Uncertainty principles compared for a three-term power-law potential in three dimensions

(a) A particle in three dimensions has H = −∇² + V with V = r² − 9r + 8/r² (ħ²/2m = 1). E₀ is its lowest energy with angular momentum ℓ = 3. Find which inequalities for the kinetic energy T bound E₀, and how well.
(b) As in (a), with V = 2r² − 9r + 8/r².

Bounds are rounded outwards (lower ones down, upper ones up). Gaps and percentages come from the rounded numbers as printed.

(a) Writing ψ = r³Yf(r), with Y a spherical harmonic, makes f a radial function in 9 dimensions, with ∇²f = f″ + 8f′/r and weight r⁸.

The radial field r^q has divergence (q + 8)r^(q − 1), so Cauchy–Schwarz gives 4T⟨r^(2q)⟩ ≥ (q + 8)²⟨r^(q − 1)⟩². The power means ⟨r^k⟩^(1/k) grow with k.

Hardy, q = −1. T ≥ (49/4)⟨1/r²⟩, so H ≥ U = r² − 9r + 81/(4r²), and
  r²(U + 193/10) = r⁴ − 9r³ + 193r²/10 + 81/4 = (r² − 9r/2 − 7/8)² + (4/5)(r − 315/64)² + 107/1024 ≥ 0
gives E₀ ≥ −193/10 = −19.3.

Coulomb, q = 0. With s = 1/⟨1/r⟩, T ≥ 16/s². But ⟨r⟩ ≥ s points the wrong way for −9r, so the minimum of s² − 9s + 24/s², about −19.12, is not shown to be a bound.

Heisenberg, q = 1. With s = √⟨r²⟩, T ≥ 81/(4s²), while ⟨r²⟩ = s², ⟨r⟩ ≤ s and ⟨1/r²⟩ ≥ 1/s². So ⟨H⟩ ≥ F = s² − 9s + 113/(4s²), and
  s²(F + 303/16) = s⁴ − 9s³ + 303s²/16 + 113/4 = (s² − 9s/2 − 5/4)² + (19/16)(s − 90/19)² + 13/304 ≥ 0
gives E₀ ≥ −303/16 > −18.938.

Upper bound. The mean energy of any trial state is at least E₀. Take f = φ = r¹⁹ e^(−5r), so that f′/φ = 19/r − 5. Averaging over the normalized φ², ⟨rⁿ⁺¹⟩/⟨rⁿ⟩ = (n + 47)/10, so ⟨1/r²⟩ = 10/207, ⟨1/r⟩ = 5/23, ⟨r⟩ = 47/10 and ⟨r²⟩ = 564/25. Then
  kinetic = ⟨25 − 190/r + 361/r²⟩ = 25 − 950/23 + 3610/207 = 235/207
  potential = ⟨r² − 9r + 8/r²⟩ = 564/25 − 423/10 + 80/207 = −200309/10350
and E₀ ≤ 235/207 − 200309/10350 = −20951/1150 < −18.218.

So −18.938 ≤ E₀ ≤ −18.218, a gap of 44% of the height above the bottom of the well (1.62). Numerically (uncertified) E₀ ≈ −18.2383. On the same scale the lower bounds −19.300 and −18.938 miss it by 66% and 43%, and the upper by 1.3%.

(b) Hardy, q = −1. T ≥ (49/4)⟨1/r²⟩, so H ≥ U = 2r² − 9r + 81/(4r²), and
  r²(U + 139/20) = 2r⁴ − 9r³ + 139r²/20 + 81/4 = 2(r² − 9r/4 − 11/8)² + (93/40)(r − 165/62)² + 1/496 ≥ 0
gives E₀ ≥ −139/20 = −6.95.

Coulomb, q = 0. With s = 1/⟨1/r⟩, T ≥ 16/s². But ⟨r⟩ ≥ s points the wrong way for −9r, so the minimum of 2s² − 9s + 24/s², about −6.459, is not shown to be a bound.

Heisenberg, q = 1. With s = √⟨r²⟩, T ≥ 81/(4s²), while ⟨r²⟩ = s², ⟨r⟩ ≤ s and ⟨1/r²⟩ ≥ 1/s². So ⟨H⟩ ≥ F = 2s² − 9s + 113/(4s²), and
  s²(F + 95/16) = 2s⁴ − 9s³ + 95s²/16 + 113/4 = 2(s² − 9s/4 − 7/4)² + (45/16)(s − 14/5)² + 3/40 ≥ 0
gives E₀ ≥ −95/16 > −5.94.

Upper bound. The state f = r e^(−a²r²/2) has ⟨rⁿ⁺²⟩/⟨rⁿ⟩ = (n + 11)/(2a²) and ⟨r⟩ = 256/(63√π·a), and kinetic energy 67a²/18. So ⟨H⟩ = 67a²/18 + 11/a² − 256/(7√π·a) + 16a²/9, which has a minimum near a = 0.822, and a = 4/5 gives E₀ ≤ 536/225 + 275/16 − 320/(7√π) + 256/225 < −5.08.

So −5.94 ≤ E₀ ≤ −5.08, a gap of 24% of the height above the bottom of the well (3.53). Numerically (uncertified) E₀ ≈ −5.187. On the same scale the lower bounds −6.95 and −5.94 miss it by 50% and 21%, and the upper by 3.0%.